Raising a lower bound with batches of operators: two B–S π bonds and two lone pairs of the molecule S=BCl with its S–B bond stretched to 1.90 Å

The molecule BClS (SMILES S=BCl), with its S–B bond stretched from 1.61 to 1.90 Å. It lies along z. We keep 8 electrons in 6 localized RHF/cc-pVDZ orbitals, and freeze the other 30. Filled in the mean field: 1 = s(S), 2 = py(Cl), 3 = πx(S–B), 4 = πy(S–B). Empty: 5 = πx*(S–B), 6 = πy*(S–B).

Let a_p and b_p remove an up and a down electron from orbital p, and E_pq = a_p†a_q + b_p†b_q. Then H = Σ h_pq E_pq + ½ Σ (pq|rs) (E_pq E_rs − δ_qr E_ps) is defined by these rounded integrals, with h_pq = h_qp and (pq|rs) = (qp|rs) = (rs|pq). Any others are set to zero. That can drop small repulsion integrals, apart from their mean field, which we add to h. With that and the rounding, this H is only a model of the active space. Energies are in millihartree.
h11 = −3099, h22 = −2034, h33 = −2605, h44 = −2606, h55 = −2059, h66 = −2052, h24 = −6, h26 = 92, h35 = −199, h46 = −199
(11|11) = 552, (11|22) = 141, (11|33) = 420, (11|44) = 420, (11|55) = 261, (11|66) = 261, (22|22) = 510, (22|33) = 168, (22|44) = 170, (22|55) = 283, (22|66) = 296, (33|33) = 414, (33|44) = 373, (33|55) = 301, (33|66) = 285, (44|44) = 414, (44|55) = 285, (44|66) = 301, (55|55) = 423, (55|66) = 385, (66|66) = 423
(13|13) = 72, (14|14) = 72, (15|15) = 21, (16|16) = 21, (24|24) = 3, (25|25) = 4, (26|26) = 36, (34|34) = 20, (35|35) = 60, (36|36) = 6, (45|45) = 6, (46|46) = 60, (56|56) = 19
(11|24) = −10, (11|26) = −25, (11|35) = 93, (11|46) = 93, (22|26) = 61, (22|35) = −44, (22|46) = −48, (33|24) = −3, (33|26) = −28, (33|35) = 56, (33|46) = 44, (44|24) = −4, (44|26) = −31, (44|35) = 44, (44|46) = 56, (55|24) = 12, (55|26) = −33, (55|35) = −55, (55|46) = −46, (66|24) = 15, (66|26) = −41, (66|35) = −46, (66|46) = −55
(12|14) = −5, (12|16) = −3, (13|15) = 38, (14|16) = 38, (24|26) = −7, (24|35) = −8, (24|46) = −10, (25|56) = −4, (26|35) = 5, (26|46) = 7, (34|36) = 6, (34|45) = 6, (34|56) = 8, (35|46) = 48, (36|45) = 6, (36|56) = −5, (45|56) = −5

E₀ is the lowest energy of this finite-basis H for 8 electrons with total spin 0. ⟨H⟩ is linear in the moments γ_pq = ⟨E_pq⟩ and Γ(pq|rs) = ⟨E_pq E_rs⟩ − δ_qr γ_ps, the spin-free one- and two-electron reduced density matrices (RDMs). As H is real, we can take the state to be real, with γ_pq = γ_qp and Γ(pq|rs) = Γ(rs|pq) = Γ(qp|sr). Minimizing ⟨H⟩ over all values of the moments that meet a chosen set of necessary conditions is a semidefinite program, and gives a lower bound (the variational 2-RDM method, or bootstrap).

Our operators are the excitations E_pq, the triplet excitations M_pq = √6 b_p†a_q, the singlet pairs S_pq = b_q a_p + b_p a_q, the triplet pairs T_pq = √6 a_q a_p, the hole pairs S† and T†, and c_p = √2 a_p and c†. The square roots only clear fractions. Averaging a state over all directions of its spin leaves γ and Γ unchanged, so we always do so, for trial states too. Then γ and Γ determine the averages of our operators' products.

The N-representability conditions that we impose are:
- Sum rules, two for the number of electrons and one for the total spin: Σ γ_pp = 8, Σ_r Γ(pq|rr) = 7γ_pq and Σ_r Γ(pr|rq) = −2γ_pq.
- Box bounds: 0 ≤ γ_pp ≤ 2, 0 ≤ Γ(pp|qq) ≤ 4, and any other γ is within ±1 and Γ within ±2.
- ⟨A†A⟩ ≥ 0 for each single operator A above.
- The square O†O has ⟨O†O⟩ ≥ 0 for every real combination O of the operators in a chosen basis, so that their moment matrix ⟨A†B⟩ is positive semidefinite. It has a block for each type of operator, and the constant 1 counts as type E. Complete blocks give the P (S, T), Q (S†, T†) and G (E, M) conditions.

This H is small enough to diagonalize, so we do that first. To make a trial state, we take the main kets of the exact lowest state, and optimize and round their amplitudes. This trial state, which we don't normalize, gives an upper bound. In its kets, pq creates the singlet pair a_p†b_q† + a_q†b_p†, and pp creates a_p†b_p†.
ψ = 200|11 22 33 44⟩ − 18|11 22 33 66⟩ − 18|11 22 44 55⟩ − 13|11 22 35 46⟩ − 9|11 22 35 44⟩ − 8|11 22 33 46⟩ − 6|11 33 44 66⟩ − 5|11 22 35 66⟩ − 5|11 22 46 55⟩ + 2|11 22 34 56⟩ + 2|11 24 33 66⟩ − 2|22 33 44 55⟩ − 2|22 33 44 66⟩
Its energy is U ≈ −12388.855, and its correlation energy, counted from its first ket, is 25. The orbitals hold 2.00, 2.00, 1.96, 1.96, 0.04 and 0.04 electrons. By the gap we mean U minus the lower bound, and by a gain or loss a rise or fall of the lower bound. We also solve with complete blocks beforehand, and use that bound and E₀ to judge our progress and decide when to stop.

We start with these operators in the basis:
Complete blocks: E, M
The bound is then −12393.77.

For a large molecule, one solve for each operator is too slow, so here we add batches of up to 6. A candidate is an operator or small group that would give its block a negative eigenvalue at the minimizer, and its square is that of the lowest eigenvector. In each round we shortlist up to 80 candidates, by cheap estimates that use ψ. Choices are made before rounding, and ties or very near ties are broken arbitrarily. Gains, losses and computed bounds follow from the rounded gaps, so a very small gain or loss shows as zero. Moments, matrix entries, weights and other diagnostics are each rounded from unrounded values, so they can disagree in the last digits, or show as zero when small. Numbers are computed in floating point unless they are called proved. Proved bounds are rounded outwards, and the windows between them come from the printed numbers, as do percentages. By the minimizer we mean the optimal moments, taken near their analytic centre if they aren't unique.

If a square averages to −v at the minimizer, forcing it up to zero should raise the bound by about kv²/2, where k is its stiffness. A new operator often gains more than that, since it allows other squares too. One extra solve gives the stiffness of every square: 1/k = gᵀ(∇²Φ)⁻¹g, where g is the gradient of that average with respect to the independent moments, and Φ = −μ Σ log det is the interior-point solver's barrier, summed over the blocks and scalar inequalities, at the central path's point with μ = gap/200.

Candidates can overlap, if they push the minimizer the same way. With C_ij = g_iᵀ(∇²Φ)⁻¹g_j, the overlap of two is C_ij/√(C_ii C_jj), and a batch's joint estimate is the maximum of w·v − wᵀCw/2 over weights w ≥ 0. We fill batches in several ways: by violation per operator, by estimate per operator, by whatever adds most to the joint estimate per operator, and by estimate within each of the two most promising blocks, if that gives a full batch that is new. To offset the factors √6, we divide the violations in blocks M, T and T† by 3 before comparing them. We then solve again for each batch and keep the best. The gains of single candidates and pairs are shown only for comparison, and the pairs are mostly those with the lowest and highest overlaps.

The dual solution is a certificate: it writes ⟨H⟩ as the bound plus nonnegative terms, such as weighted squares. A term's slack is its value in ψ, so the slacks add up to the gap and show where the bound, or ψ, falls short. In a tight certificate, an operator's square can therefore have a large weight only if the operator nearly annihilates ψ. A certificate's split into squares isn't unique, so squares that we quote in different places can come from different splits.

Round 1. The gap is 4.91.
Slack in each block or other part of the certificate, leaving out any that rounds to zero: single operators 0.15, E 2.53, M 2.23.
The off-diagonal moments that lower the minimizer's energy most, relative to ψ, are Γ(26|26) = −0.14 (−0.06 in ψ; coefficient 36 in ⟨H⟩, counting every term with this moment), Γ(11|35) = −0.129 (−0.113 in ψ; coefficient 186 in ⟨H⟩) and Γ(35|35) = −0.193 (−0.168 in ψ; coefficient 60 in ⟨H⟩).
The candidates in any of the batches:
add | lowest eigenvector of the enlarged matrix | eigenvalue −v | eigenvector's square in ψ | k | kv²/2 | gain
S11†, S22†, S44†, S66† | 0.6 S44† + 0.6 S22† + 0.5 S11† + 0.1 S66† | −0.067 | 0.011 | 190 | 0.43 | 2.17
S11†, S44† | 0.9 S11† + 0.5 S44† | −0.0077 | 0.012 | 2700 | 0.08 | 0.11
S14†, S16† | 0.8 S16† + 0.6 S14† | −0.00061 | 0.00013 | 61000 | 0.01 | 0.01
S22†, S66† | S22† + 0.07 S66† | −0.021 | 0.0077 | 4900 | 1.1 | 1.30
T34†, T36†, T56† | T34† + 0.2 T36† + 0.05 T56† | −0.014 | 0.0019 | 2300 | 0.23 | 0.21
T34†, T56† | T34† + 0.06 T56† | −0.011 | 0.0089 | 1600 | 0.10 | 0.07
Some pairs of them:
one | other | overlap | gain from both
S11†, S22†, S44†, S66† | S14†, S16† | −0.01 | 2.18
S11†, S44† | S14†, S16† | −0.28 | 0.17
S22†, S66† | T34†, T36†, T56† | 0.21 | 1.39
S22†, S66† | T34†, T56† | 0.24 | 1.30
The batches:
filled by | candidates | sum of estimates | joint estimate | gain
most violated | S11†, S22†, S44†, S66†; T34†, T56† | 0.53 | 0.50 | 2.18
highest estimates | S22†, S66†; T34†, T36†, T56† | 1.33 | 1.2 | 1.39
best joint estimate | S22†, S66†; T34†, T36†, T56† | 1.33 | 1.2 | 1.39
block S† only | S22†, S66†; S11†, S44†; S14†, S16† | 1.19 | 1.1 | 2.18
We keep S11†, S14†, S16†, S22†, S44† and S66†. The new certificate has S66† in the square of S22† + 0.5 S11† + 0.23 S44† + 0.07 S66†, with weight 84, and its cross terms with S66† supply 25 of the coefficient 36 of Γ(26|26) in ⟨H⟩.

Round 2. The gap is 2.725.
The candidates in any of the batches:
add | eigenvector | −v | in ψ | k | kv²/2 | gain
S12† | 0.7 S14† + 0.6 S16† − 0.3 S12† | −0.00012 | 0.000073 | 69000 | <0.001 | 0.003
S24† | 0.9 S22† + 0.3 S11† + 0.1 S44† + 0.06 S24† + … | −0.000017 | 0.0014 | 290000 | <0.001 | 0.001
S26† | 0.7 S26† + 0.7 S22† + 0.04 S66† + … | −0.0055 | 0.00064 | 4600 | 0.070 | 0.120
S33† | 0.7 S11† + 0.6 S22† + 0.4 S33† + 0.05 S66† + … | −0.010 | 0.010 | 510 | 0.026 | 0.303
S33†, S55† | 0.6 S22† + 0.6 S33† + 0.5 S11† + 0.1 S55† + … | −0.052 | 0.015 | 160 | 0.22 | 1.324
S35† | 0.7 S22† + 0.6 S11† + 0.3 S35† + 0.2 S44† + … | −0.0040 | 0.0045 | 1900 | 0.015 | 0.109
S46† | 0.7 S11† + 0.5 S44† + 0.4 S46† − 0.3 S22† + … | −0.0088 | 0.0018 | 3800 | 0.15 | 0.259
S55† | 0.9 S22† + 0.5 S11† + 0.2 S44† + 0.07 S55† + … | −0.017 | 0.016 | 3000 | 0.43 | 0.596
T13†, T15† | 0.7 T13† + 0.7 T15† | −0.0027 | 0.00029 | 20000 | 0.073 | 0.154
Some pairs of them:
one | other | overlap | gain from both
S24† | S46† | −0.10 | 0.269
S26† | T13†, T15† | −0.01 | 0.268
S33† | S35† | 0.55 | 0.648
S33†, S55† | S35† | 0.52 | 1.516
The batches:
filled by | candidates | sum of estimates | joint estimate | gain
most violated | S33†, S55†; S46†; S26†; S35†; S12† | 0.455 | 0.36 | 1.802
highest estimates | S55†; S46†; S26†; T13†, T15†; S33† | 0.749 | 0.61 | 1.601
best joint estimate | S55†; S46†; T13†, T15†; S26†; S24† | 0.723 | 0.62 | 1.037
We keep S12†, S26†, S33†, S35†, S46† and S55†. To see why S11† and S55† go together, note that S11†|22 33 44 55⟩ = S55†|11 22 33 44⟩. These kets have amplitudes −2 and 200 in ψ, so they cancel in S11† + 0.01 S55†. Its square averages to 0.00039 in ψ, against 0.00076 for S11† alone. The new certificate has S55† in the square of S11† + 0.23 S22† + 0.1 S33† + 0.02 S55† + …, with weight 216, and its cross terms with S55† supply 17 of the coefficient 21 of Γ(15|15) in ⟨H⟩.

Round 3. The gap is 0.923.
Terms with most slack, taking at most one from each block: the square of E46 + 0.88 E35 − 0.81 E22 + 1.38 + … with weight 86 has 0.22; the square of S22† + 0.39 S26† + 0.27 S11† + 0.06 S44† + … with weight 131 has 0.13; the square of T25† with weight 16 has 0.09.
The candidates in any of the batches:
add | eigenvector | −v | in ψ | k | kv²/2 | gain
S22, S44, S46, S66 | 0.9 S66 − 0.3 S46 + 0.07 S44 + 0.04 S22 | −0.0051 | 0.0020 | 3700 | 0.048 | 0.096
S24† | 0.6 S24† − 0.5 S33† − 0.5 S11† + 0.3 S22† + … | −0.0011 | 0.00049 | 3300 | 0.002 | 0.010
T34†, T36†, T56† | T34† + 0.3 T36† + 0.05 T56† | −0.0031 | 0.00038 | 14000 | 0.067 | 0.083
T35†, T46† | 0.8 T35† + 0.6 T46† | −0.0010 | 0.00057 | 28000 | 0.014 | 0.014
Some pairs of them:
one | other | overlap | gain from both
S22, S44, S46, S66 | T34†, T36†, T56† | 0.21 | 0.166
S24† | T34†, T36†, T56† | 0.07 | 0.094
T34†, T36†, T56† | T35†, T46† | −0.38 | 0.092
The batches:
filled by | candidates | sum of estimates | joint estimate | gain
most violated | S22, S44, S46, S66; S24† | 0.050 | 0.060 | 0.114
highest estimates | T34†, T36†, T56†; T35†, T46†; S24† | 0.083 | 0.12 | 0.103
best joint estimate | T34†, T36†, T56†; T35†, T46†; S24† | 0.083 | 0.12 | 0.103
We keep S22, S44, S46, S66 and S24†.

With 17 operators added, the bound is −12389.664 and the gap is 0.809. We stop here, because little is left to gain in this way.

To judge what completing one block would gain, we can add up kv²/2 over the negative eigenvectors that it would have at the last minimizer:
block | lowest eigenvalue | Σ kv²/2 | gain
S | −0.0045 | 0.018 | 0.096
S† | −0.0012 | 0.022 | 0.075
T | 0.0039 | 0 | 0.000
T† | −0.0027 | 0.064 | 0.138
Completing every block, which gives all of P, Q and G, would leave a gap of 0.500. Adding the T1 and T2 conditions as well, ⟨O†O + OO†⟩ ≥ 0 for every cubic O, would leave 0.215.

Call an orbital full if it holds over 1.5 electrons in ψ, empty if under 0.5, and otherwise half-full. This is what the bound loses when a whole class of operators is taken out of the basis, leaving aside the constant and any linear operators:
block | takes electrons from | puts them into | operators | loss
E | full | full | 16 | 9.15
E | empty | full | 8 | 75.7
E | full | empty | 8 | 41.9
E | empty | empty | 4 | 0.348
M | full | full | 16 | 0.192
M | empty | full | 8 | 7.37
M | full | empty | 8 | 5.89
M | empty | empty | 4 | 0.165
S | full, full | – | 2 | 0.104
S | empty, full | – | 1 | 0.104
S | empty, empty | – | 1 | 0.104
S† | – | full, full | 7 | 4.07
S† | – | empty, full | 4 | 0.540
S† | – | empty, empty | 2 | 2.48

The sum-of-squares certificate for the conditions that we chose, rounded to rational numbers and verified in exact arithmetic, proves E₀ ≥ −12389.664. These are some of its main squares:
weight | operator | slack
175 | M22 + 0.78 M66 + 0.73 M55 + 0.72 M44 + … | 0.01
104 | E46 − 0.69 E22 + 0.53 E35 + 1.32 + … | 0.17
73 | E35 − 0.43 E22 − 0.43 E66 + 0.97 + … | 0.07
57 | M45 + 0.24 M65 + 0.16 M36 − 0.09 M43 + … | 0.04
41 | M35 + 0.7 M55 + 0.47 M66 + 0.33 M44 + … | 0.01
23 | M44 + 0.85 M33 + 0.81 M55 + 0.79 M66 + … | 0.01
The sum M44 + M66 is √6 times the spin-lowering operator of πy(S–B) and πy*(S–B) together, whose spins largely cancel: its square averages to 0.0029 in ψ, against 0.070 for M66 alone.
Since E46 puts an electron into the nearly full πy(S–B), it nearly annihilates ψ, and its square averages to only 0.064 there.
Since E35 puts an electron into the nearly full πx(S–B), it nearly annihilates ψ, and its square averages to only 0.065 there.

With the trial state, we have proved −12389.664 ≤ E₀ ≤ −12388.854, a window of 0.810, or 3.2% of ψ's correlation energy. Our earlier diagonalization gave E₀ ≈ −12389.060, so the lower bound is off by 0.604 and the upper by 0.206.